A moment hierarchy for spins 1 on a trivalent cage of 4 quadrilaterals and 4 pentagons

All 12 sites have spin s = 1. H = Σ J Sᵢ·Sⱼ over 18 bonds:
J = 1 on the path 1–2–…–12, 1–4, 1–7, 2–8, 3–12, 5–11, 6–10, 9–12
It has 531,441 states and 8 site symmetries. Enclose its ground-state energy E₀.

Bounds are rounded outwards (lower ones down, upper ones up). Gaps and percentages come from the printed bounds.

Luttinger–Tisza. As a matrix, J + diag(μ) ⪰ 0 for μ = 2.92 on {1,2,10,11} and 2.35 on {3…9,12}. Then H + ½Σ μSᵢ² is a sum of squares, and E₀ ≥ −½Σ μ s(s+1) = −½(4×2.92×2 + 8×2.35×2) ≥ −30.480. With s² instead, unentangled states have ⟨H⟩ ≥ −15.240.

Or split H into solvable pieces and their symmetry images, and add up the minima. S(A) sums the spins on the sites A:
  0.5 S₁·S(2,4,7) ≥ −0.5×1×(3 + 1) = −2; likewise S₂·S(1,3,8), S₁₀·S(6,9,11) and S₁₁·S(5,10,12)
  0.5 S₃·S(2,4,12) ≥ −0.5×1×(3 + 1) = −2 [8 images]
Pairs in several pieces get their full J: 2×0.5 = 1 on 1–2, 1–4, 3–4, 3–12 (and pairs equivalent by symmetry). So E₀ ≥ −4×2 − 8×2 = −24. Luttinger–Tisza's optimum would make 0.5 S₁·S(2,4,7) ≈ −2.92, below its minimum.

From above, couple spins of sizes a and b to c (a ⊗ b → c), step by step. In a coupled state Sᵢ acts as gᵢS(A) (projection theorem), with g = 1 at first. Joining A to B adds the energy K times the product S(A)·S(B), where K = Σ J gᵢgⱼ over the bonds between them:
  Align S(1,8) to 2: g = 1/2.
  Align S(2,4) to 2: g = 1/2.
  Align S(5,10) to 2: g = 1/2.
  Align S(9,11) to 2: g = 1/2.
  S(5,10) with S₆, 2 ⊗ 1 → 1: product (2 − 6 − 2)/2 = −3, K = 2×1×(1/2) = 1, energy −3; g scales by (6 − 3)/2 = 3/2 and −1/2.
  S(5,6,10) with S₁₂, 1 ⊗ 1 → 2: product (6 − 2 − 2)/2 = 1, K = 0, energy 0; g scales by 1/2 and 1/2.
  S(5,6,10,12) with S(9,11), 2 ⊗ 2 → 0: product (0 − 6 − 6)/2 = −6, K = 3×1×(3/8)×(1/2) + 2×1×(1/2)×(1/2) = 1.0625, energy −6.375.
  S(1,8) with S₇, 2 ⊗ 1 → 1: product (2 − 6 − 2)/2 = −3, K = 2×1×(1/2) = 1, energy −3; g scales by (6 − 3)/2 = 3/2 and −1/2.
  S(2,4) with S₃, 2 ⊗ 1 → 1: product (2 − 6 − 2)/2 = −3, K = 2×1×(1/2) = 1, energy −3; g scales by (6 − 3)/2 = 3/2 and −1/2.
  S(1,7,8) with S(2,3,4), 1 ⊗ 1 → 0: product (0 − 2 − 2)/2 = −2, K = 3×1×(3/4)×(3/4) = 1.6875, energy −3.375.
So E₀ ≤ −3×3 − 6.375 − 3.375 = −18.75, with S = 0.

Matrix-product states of spin 0 keeping 10, 30 and 100 multiplets (0.8 s) certify E₀ ≤ −20.307, −20.328 and −20.329. From below, minimize ⟨H⟩ over moments that obey ⟨O†O⟩ ≥ 0 for O in a growing span of operators, and two commutator conditions that any ground state meets. Quadratics are Sᵢ·Sⱼ, Sᵢ×Sⱼ and the symmetric traceless tensors SᵢᵃSⱼᵇ (also with i = j). Gaps are relative to the best trial energy, −20.329:
  the identity and the 12 spins, which is Luttinger–Tisza with the best μ (12 moments, <0.1 s): E₀ ≥ −30.408, gap 50%
  + quadratics on the 18 bonds (111 moments, <0.1 s): E₀ ≥ −21.500, gap 5.8%
  + quadratics on 46 pairs within distance 2 (300 moments, 0.2 s): E₀ ≥ −21.315, gap 4.9%
  + quadratics on all 66 pairs (321 moments, 0.4 s): E₀ ≥ −20.983, gap 3.2%
  + ⟨[H, Sᵢ·Sⱼ×Sₖ]⟩ = 0 (321 moments, 0.3 s): E₀ ≥ −20.956, gap 3.1%
  + ⟨[O†, [H, O]]⟩ ≥ 0 (321 moments, 1 s): E₀ ≥ −20.859, gap 2.6%
  + Sᵢ(Sⱼ·Sₖ) and Sᵢ·Sⱼ×Sₖ on connected sites (1448 moments, 4 s): E₀ ≥ −20.529, gap 0.98%
So −1.7108 ≤ E₀/12 ≤ −1.6940. Entanglement gains at least −15.24 + 20.329 = 5.089, and the enclosure's width, 0.2, is 3.9% of that.

The quadratics gain 9.425 in reaching −20.983. That bound falls to −21.677 (7% of the gain lost) without Sᵢ·Sⱼ, falls to −25.214 (45% of the gain lost) without Sᵢ×Sⱼ and falls to −21.008 (under 1% of the gain lost) without the tensors.

Uncertified mean ⟨Sᵢ·Sⱼ⟩ in the last relaxation (trial state in brackets), for 50 of the 66 pairs:
  distance 1: −1.286 (−1.266) on 2 pairs like 1–2, −1.239 (−1.255) on 8 pairs like 1–4, −1.226 (−1.222) on 4 pairs like 3–4, −0.786 (−0.717) on 4 pairs like 3–12
  distance 2: 0.888 (0.908) on 8 pairs like 1–3, 0.245 (0.236) on 8 pairs like 1–5, 0.082 (0.043) on 8 pairs like 3–5
  distance 3: −0.240 (−0.242) on 8 pairs like 1–9
The pieces' gap of 18% arises as the trial state's unrounded correlations give 0.5 S₁·S(2,4,7) ≈ −1.89 against −2 and 0.5 S₃·S(2,4,12) ≈ −1.60 against −2.

With ⟨H⟩ at most the trial energy, quadratics and commutators certify that in any ground state ⟨Sᵢ·Sⱼ⟩, averaged over the 4 pairs like 3–12, is in [−1.287, −0.326], out of [−2, 1]. Likewise S(S+1) ≤ 2.6, so the total spin is at most 1.